Cutting a 12-site piece of the triangular lattice into fragments: lower bounds in the attractive Hubbard model

The sites, with one orbital each, lie on a triangular grid:

           1
 2   3   4   5
   6   7   8   9  10
        11      12

The 20 nearest-neighbour bonds are 2–3–4–5, 6–7–8–9–10, 1–4, 1–5, 2–6, 3–6, 3–7, 4–7, 4–8, 5–8, 5–9, 7–11, 8–11, 9–12 and 10–12. The Hamiltonian is H = −t Σ hᵢⱼ + U Σ nᵢ↑nᵢ↓, where hᵢⱼ = Σσ (c†ᵢσ cⱼσ + h.c.) hops along a bond. Here t = 1 and U = −6, so energies are in units of t.

We bound E₀, the lowest energy of this finite lattice model with 14 electrons, using interacting pieces of at most six sites.

Bounds are rounded outwards (lower ones down, upper ones up, after a tiny safety margin that can shift even round values). Gaps and percentages come from the printed numbers.

From above, the best determinant found gives −46.816 and a Lanczos vector of spin 0 over 627,264 determinants gives E₀ ≤ −48.455, with a hopping energy of −11.2. For a lower bound, put xᵢ = nᵢ − 1 and qᵢ = xᵢ²/2. Since Σxᵢ = 2, the on-site terms equal −6Σqᵢ − 6, and any multiple μ(Σxᵢ − 2) can be subtracted. If H is cut into pieces, E₀ is at least the sum of their lowest eigenvalues, each taken over all electron numbers N and spins S (Anderson's bound).

Start with the bonds. Each term is shared equally among those of the 20 pieces that contain it. Here μ = 1.2, which leaves a constant of −3.6. Like pieces share a row.

piece | how many | N, S | energy ≥
−h₁₄ − 3q₁ − 1.2q₄ − 0.6x₁ − 0.24x₄ | 3 | 2, 0 | −3.384
−h₁₅ − 3q₁ − 1.5q₅ − 0.6x₁ − 0.3x₅ | 4 | 2, 0 | −3.475
−h₂₆ − 3q₂ − 2q₆ − 0.6x₂ − 0.4x₆ | 1 | 2, 0 | −3.636
−h₃₄ − 1.5q₃ − 1.2q₄ − 0.3x₃ − 0.24x₄ | 5 | 2, 0 | −2.788
−h₃₆ − 1.5q₃ − 2q₆ − 0.3x₃ − 0.4x₆ | 1 | 2, 0 | −3.064
−h₄₇ − 1.2(q₄ + q₇) − 0.24(x₄ + x₇) | 3 | 2, 0 | −2.689
−h₅₉ − 1.5(q₅ + q₉) − 0.3(x₅ + x₉) | 1 | 2, 0 | −2.887
−h₆₇ − 2q₆ − 1.2q₇ − 0.4x₆ − 0.24x₇ | 1 | 2, 0 | −2.967
−h₁₀,₁₂ − 3(q₁₀ + q₁₂) − 0.6(x₁₀ + x₁₂) | 1 | 4, 0 | −4.201

So E₀ ≥ −3.6 − 3×3.384 − 4×3.475 − 3.636 − 5×2.788 − 3.064 − 3×2.689 − 2.887 − 2.967 − 4.201 = −66.414. The pieces' ground states disagree: ⟨q₁₀⟩ is 0.381 in {9, 10} but 0.500 in {10, 12} (the symmetry-averaged trial state has 0.460). Moving a little of a term to the piece where it contributes the higher energy raises the sum.

The next table tunes the shares, then adds a free-electron piece that spans the whole graph (its minimum is −Σ|one-electron levels|), and then lets overlapping pieces trade terms Sᵢ·Sⱼ, xᵢxⱼ and longer hops that cancel in the sum. Each entry has its own tuned μ. A piece that lies inside a larger one is dropped.

pieces | how many | sites in each | equal | tuned | free piece | trades | gap/hopping energy | seconds
bonds | 20 | 2 | −66.38 | −65.07 | −55.89 | −55.89 | 66% | 3.8
stars (a site and its neighbours) | 6 | 5–6 | −50.96 | −49.45 | −49.45 | −49.25 | 7.1% | 19
connected triples | 38 | 3 | −58.87 | −52.82 | −52.43 | −52.36 | 35% | 15
triangles | 9 | 3 | −54.02 | −52.83 | −52.43 | −52.38 | 35% | 1.6
connected sets of four | 73 | 4 | −57.28 | −50.81 | −50.81 | −50.66 | 20% | 220
fused triangles (joined in pairs where they share a bond) | 8 | 3–4 | −52.94 | −50.98 | −50.98 | −50.88 | 22% | 2.1

For the stars, the three steps remove 60%, 0% and 8% of the equal shares' gap.

Here is a whole certificate on the stars, with the shares from the column “tuned” rounded. Here μ = 0.38, which leaves a constant of −5.24. A piece's slack is its mean in the trial state less its bound.

piece | copies | N, S | energy ≥ | slack
−0.75h₁₄ − 0.51h₁₅ − 0.4(h₃₄ + h₄₈) − 0.05h₃₇ − 0.53h₄₅ − 0.32h₄₇ − 0.19h₅₈ − 0.1h₇₈ − 3.68q₁ − 0.32q₃ − 4.93q₄ − 1.1q₅ − 0.13q₇ − 0.39q₈ − 0.24x₁ + 0.03x₃ − 0.25x₄ − 0.13x₅ − 0.04x₇ + 0.01x₈ | 1 | 6, 0 | −6.606 | 0.227
−0.25h₁₄ − 0.49h₁₅ − 0.29h₄₅ − 0.07h₄₈ − 0.26h₅₈ − 0.32h₅₉ − 0.09h₈₉ − 2.32q₁ − 0.07q₄ − 3.18q₅ − 0.22q₈ − 0.56q₉ − 0.14x₁ − 0.08x₄ − 0.12x₅ − 0.03x₈ − 0.01x₉ | 1 | 6, 0 | −3.934 | 0.109
−(h₂₃ + h₂₆) − 0.36h₃₄ − 0.84h₃₆ − 0.45h₃₇ − 0.09h₄₇ − 0.49h₆₇ − 6q₂ − 4.49q₃ + 0.12q₄ − 4.84q₆ − 0.41q₇ − 0.38x₂ − 0.31x₃ + 0.02x₄ − 0.35x₆ − 0.03x₇ | 1 | 6, 0 | −9.552 | 0.119
−0.24h₃₄ − 0.16h₃₆ − 0.5h₃₇ − 0.55h₄₇ − 0.12h₄₈ − 0.51h₆₇ − 0.46h₇₈ − 0.69h₇,₁₁ − 0.3h₈,₁₁ − 1.19q₃ − 0.99q₄ − 1.16q₆ − 5.43q₇ + 0.05q₈ − 2.95q₁₁ − 0.1x₃ − 0.07x₄ − 0.03x₆ − 0.23x₇ − 0.11x₈ − 0.19x₁₁ | 1 | 6, 0 | −7.227 | 0.218
−0.18h₄₅ − 0.04h₄₇ − 0.41h₄₈ − 0.53h₅₈ − 0.28h₅₉ − 0.44h₇₈ − 0.31h₇,₁₁ − 0.57h₈₉ − 0.7h₈,₁₁ − 0.13q₄ − 1.61q₅ − 0.03q₇ − 5.49q₈ − 1.1q₉ − 3.05q₁₁ − 0.12x₅ − 0.08x₇ − 0.23x₈ − 0.03x₉ − 0.19x₁₁ | 1 | 6, 0 | −7.094 | 0.233
−0.02h₅₈ − 0.4h₅₉ − 0.34h₈₉ − (h₉,₁₀ + h₉,₁₂ + h₁₀,₁₂) − 0.11q₅ + 0.05q₈ − 4.34q₉ − 6(q₁₀ + q₁₂) − 0.01x₅ − 0.02x₈ − 0.34x₉ − 0.38(x₁₀ + x₁₂) | 1 | 6, 0 | −9.795 | 0.086

So E₀ ≥ −5.24 − 6.606 − 3.934 − 9.552 − 7.227 − 7.094 − 9.795 = −49.448. The slacks add up to 0.992, which is this certificate's gap up to rounding, and 23% of that lies in the piece on {4, 5, 7, 8, 9, 11}. The best entry in the table of all the cuts gives −49.25 ≤ E₀ ≤ −48.455.